Order of two Bloch levels at N in a body-centred cubic lattice with space group Im3̄m

A particle in the infinite continuum has H = −∇² + V, with

V = −0.6 C₁ − 0.2 C₂
C₁ = cos 2x cos y cos z + cyclic
C₂ = cos(2x + 2y) + cos(2x − 2y) + cyclic

Lengths are in units of a/2π and energies of (2πħ/a)²/2m, for a cube of side a. Reciprocal vectors G = (h, j, l) have integer entries with h + j + l even, and |G|² = h² + j² + l².

At Bloch vector k = (1/2, 1/2, 0), sector A is even under (x, y, z) → (−y, −x, z), (y, x, z) and (x, y, −z). Sector B is even under (y, x, z) and (x, y, −z), and odd under (−y, −x, z). Bound their lowest levels, E_A and E_B, and Δ = E_B − E_A. “+ cyclic” adds the two images, under x → y → z → x, of all the terms before it in its sum.

Bounds and percentage ranges are rounded outwards (lower limits down, upper ones up), and each term in a sum's upper bound is rounded up. Percentages and bounds on Δ come from the printed numbers.

Term by term, V ≥ v = −(0.6×3 + 0.2×6) = −3.

Sector A has symmetrized waves of kinetic energy 0.5, 1.5, 2.5, …, of which twelve are needed.

function | kinetic energy t | mean square
f₁ = cos(x/2 + y/2) | 0.5 | 1/2
f₂ = cos(3x/2 + y/2) cos z + cos(x/2 + 3y/2) cos z | 3.5 | 1/2
f₃ = cos(3x/2 + 3y/2) | 4.5 | 1/2
f₄ = cos(x/2 + y/2) cos 2z | 4.5 | 1/4
f₅ = cos(3x/2 − 3y/2) cos z | 5.5 | 1/4
f₆ = cos(3x/2 − y/2) cos 2z + cos(x/2 − 3y/2) cos 2z | 6.5 | 1/2
f₇ = cos(5x/2 − y/2) cos z + cos(x/2 − 5y/2) cos z | 7.5 | 1/2
f₈ = cos(5x/2 − 3y/2) + cos(3x/2 − 5y/2) | 8.5 | 1
f₉ = cos(3x/2 + 3y/2) cos 2z | 8.5 | 1/4
f₁₀ = cos(5x/2 + 3y/2) cos z + cos(3x/2 + 5y/2) cos z | 9.5 | 1/2
f₁₁ = cos(5x/2 + y/2) cos 2z + cos(x/2 + 5y/2) cos 2z | 10.5 | 1/2
f₁₂ = cos(5x/2 + 5y/2) | 12.5 | 1/2

C₁f₁ = (1/4) f₂ + (1/4) f₄ + (1/2) f₅ + (1/4) f₆ + (1/4) f₇ + (1/4) f₉ + (1/4) f₁₀
C₂f₁ = (1/2) f₃ + f₆ + (1/2) f₈ + f₁₁ + (1/2) f₁₂
Vf₁ = −0.15 f₂ − 0.1 f₃ − 0.15 f₄ − 0.3 f₅ − 0.35 f₆ − 0.15 f₇ − 0.1 f₈ − 0.15 f₉ − 0.15 f₁₀ − 0.2 f₁₁ − 0.1 f₁₂

So f₁ has energy θ = 0.5, and squared couplings (after normalization) w₂ = 0.15² = 0.0225, w₃ = 0.1² = 0.01, w₄ = 0.15²/2 = 0.01125, w₅ = 0.3²/2 = 0.045, w₆ = 0.35² = 0.1225, w₇ = 0.15² = 0.0225, w₈ = 0.1²×2 = 0.02, w₉ = 0.15²/2 = 0.01125, w₁₀ = 0.15² = 0.0225, w₁₁ = 0.2² = 0.04 and w₁₂ = 0.1² = 0.01. W = V − v is nonnegative with mean 3 in f₁, so Cauchy–Schwarz gives W ≥ |Wf₁⟩⟨Wf₁|/⟨f₁, Wf₁⟩ (Aronszajn). This rank-one term lifts the lowest level of −∇² + v from −2.5 to at least E, for any E between that and the next level, −1.5, at which Σ w/(t + v − E) ≤ 3²/(E + 2.5) − 3. At E = −1.51 the left side is 0.0225/2.01 + 0.02125/3.01 + 0.045/4.01 + 0.1225/5.01 + 0.0225/6.01 + 0.03125/7.01 + 0.0225/8.01 + 0.04/9.01 + 0.01/11.01 ≤ 0.012 + 0.008 + 0.012 + 0.025 + 0.004 + 0.005 + 0.003 + 0.005 + 0.001 = 0.075 and the right is at least 6.09, so E_A ≥ −1.51. V averages −0.1 in f₆, so f₁ + u f₆ has energy (0.5 − 0.7 u + 6.4 u²)/(1 + u²), and u = 0.059 gives E_A ≤ 0.48.

Sector B starts at t = 0.5, 2.5, 3.5, …, of which eleven are needed.

function | t | mean square
g₁ = sin(x/2 + y/2) | 0.5 | 1/2
g₂ = sin(3x/2 + y/2) cos z + sin(x/2 + 3y/2) cos z | 3.5 | 1/2
g₃ = sin(3x/2 + 3y/2) | 4.5 | 1/2
g₄ = sin(x/2 + y/2) cos 2z | 4.5 | 1/4
g₅ = sin(3x/2 − y/2) cos 2z − sin(x/2 − 3y/2) cos 2z | 6.5 | 1/2
g₆ = sin(5x/2 − y/2) cos z − sin(x/2 − 5y/2) cos z | 7.5 | 1/2
g₇ = sin(5x/2 − 3y/2) − sin(3x/2 − 5y/2) | 8.5 | 1
g₈ = sin(3x/2 + 3y/2) cos 2z | 8.5 | 1/4
g₉ = sin(5x/2 + 3y/2) cos z + sin(3x/2 + 5y/2) cos z | 9.5 | 1/2
g₁₀ = sin(5x/2 + y/2) cos 2z + sin(x/2 + 5y/2) cos 2z | 10.5 | 1/2
g₁₁ = sin(5x/2 + 5y/2) | 12.5 | 1/2

C₁g₁ = −(1/4) g₂ − (1/4) g₄ + (1/4) g₅ + (1/4) g₆ + (1/4) g₈ + (1/4) g₉
C₂g₁ = −(1/2) g₃ − g₅ + (1/2) g₇ + g₁₀ + (1/2) g₁₁
Vg₁ = 0.15 g₂ + 0.1 g₃ + 0.15 g₄ + 0.05 g₅ − 0.15 g₆ − 0.1 g₇ − 0.15 g₈ − 0.15 g₉ − 0.2 g₁₀ − 0.1 g₁₁

Here θ = 0.5, and w₂ = 0.15² = 0.0225, w₃ = 0.1² = 0.01, w₄ = 0.15²/2 = 0.01125, w₅ = 0.05² = 0.0025, w₆ = 0.15² = 0.0225, w₇ = 0.1²×2 = 0.02, w₈ = 0.15²/2 = 0.01125, w₉ = 0.15² = 0.0225, w₁₀ = 0.2² = 0.04 and w₁₁ = 0.1² = 0.01. Now W has mean 3, and E = −0.51 lies between −2.5 and −0.5. The sum is 0.0225/1.01 + 0.02125/2.01 + 0.0025/4.01 + 0.0225/5.01 + 0.03125/6.01 + 0.0225/7.01 + 0.04/8.01 + 0.01/10.01 ≤ 0.023 + 0.011 + 0.001 + 0.005 + 0.006 + 0.004 + 0.005 + 0.001 = 0.056, against 3²/1.99 − 3 ≥ 1.522, so E_B ≥ −0.51. V averages 0.025 in g₂, so g₁ + u g₂ has energy (0.5 + 0.3 u + 3.525 u²)/(1 + u²), and u = −0.049 gives E_B ≤ 0.50.

So far −0.99 ≤ Δ ≤ 2.01, which leaves the order open. Now let P project on a sector's n functions of least kinetic energy, listed above or not. Ritz's upper bound ignores the rest. Schur's lower bound keeps the couplings to them, but lowers V to −3 among them. Aronszajn's lowers W = V + 3 ≥ 0 to WP(PWP)⁻¹PW, and also bounds the second level, which Temple's inequality needs.

sector | n | Ritz (upper) | Schur | Aronszajn | Temple | (upper − best lower)/splitting | time
A | 1 | 0.50 | −1.51 | −1.51 | no bound | 4584% | 5 ms
A | 3 | 0.50 | 0.23 | 0.27 | −3.86 | 525% | 5 ms
A | 7 | 0.476 | 0.399 | 0.404 | 0.102 | 164% | 6 ms
A | 16 | 0.4318 | 0.4291 | 0.4292 | 0.4006 | 5.9% | 7 ms
A | 38 | 0.429804 | 0.429708 | 0.429710 | 0.427479 | 0.21% | 11 ms
A | 85 | 0.42971878 | 0.42971858 | 0.42971858 | 0.42970982 | 0.00046% | 23 ms
B | 1 | 0.50 | −0.51 | −0.51 | no bound | 2303% | 5 ms
B | 3 | 0.493 | 0.451 | 0.452 | 0.353 | 94% | 5 ms
B | 7 | 0.487 | 0.466 | 0.466 | 0.426 | 48% | 6 ms
B | 16 | 0.473601 | 0.473560 | 0.473560 | 0.473243 | 0.094% | 7 ms
B | 37 | 0.4735738 | 0.4735658 | 0.4735659 | 0.4734705 | 0.018% | 11 ms
B | 84 | 0.47356663 | 0.47356662 | 0.47356662 | 0.47356653 | 2.3×10⁻⁵% | 24 ms

Hence 0.04384784 ≤ Δ ≤ 0.04384805, and A is lower. Among all the levels at this k (uncertified), E_A is band 1 and E_B is band 2.

First-order perturbation theory gives Δ = 0, missing the splitting. Second order gives 0.5 − 0.0225/3 − 0.02125/4 − 0.045/5 − 0.1225/6 − 0.0225/7 − 0.03125/8 − 0.0225/9 − 0.04/10 − 0.01/12 ≈ 0.44331696 for A, which is provably too high, by about 31% of |Δ|. For B it gives 0.5 − 0.0225/3 − 0.02125/4 − 0.0025/6 − 0.0225/7 − 0.03125/8 − 0.0225/9 − 0.04/10 − 0.01/12 ≈ 0.47231696, which is provably too low, by 2.8% to 2.9% of |Δ|.

Against E_B ≈ 0.47357, at n = 7 the Ritz value, 0.48690, is 0.01333 too high and the Schur bound, 0.46672, is 0.00685 too low. The omitted part of the state has mean kinetic energy 9.1 and mean potential −0.2 (uncertified), where the bound assumes −3. Giving every omitted function the least of their kinetic energies, 7.5, makes the Schur bound 0.45835, which multiplies its error by 2.2.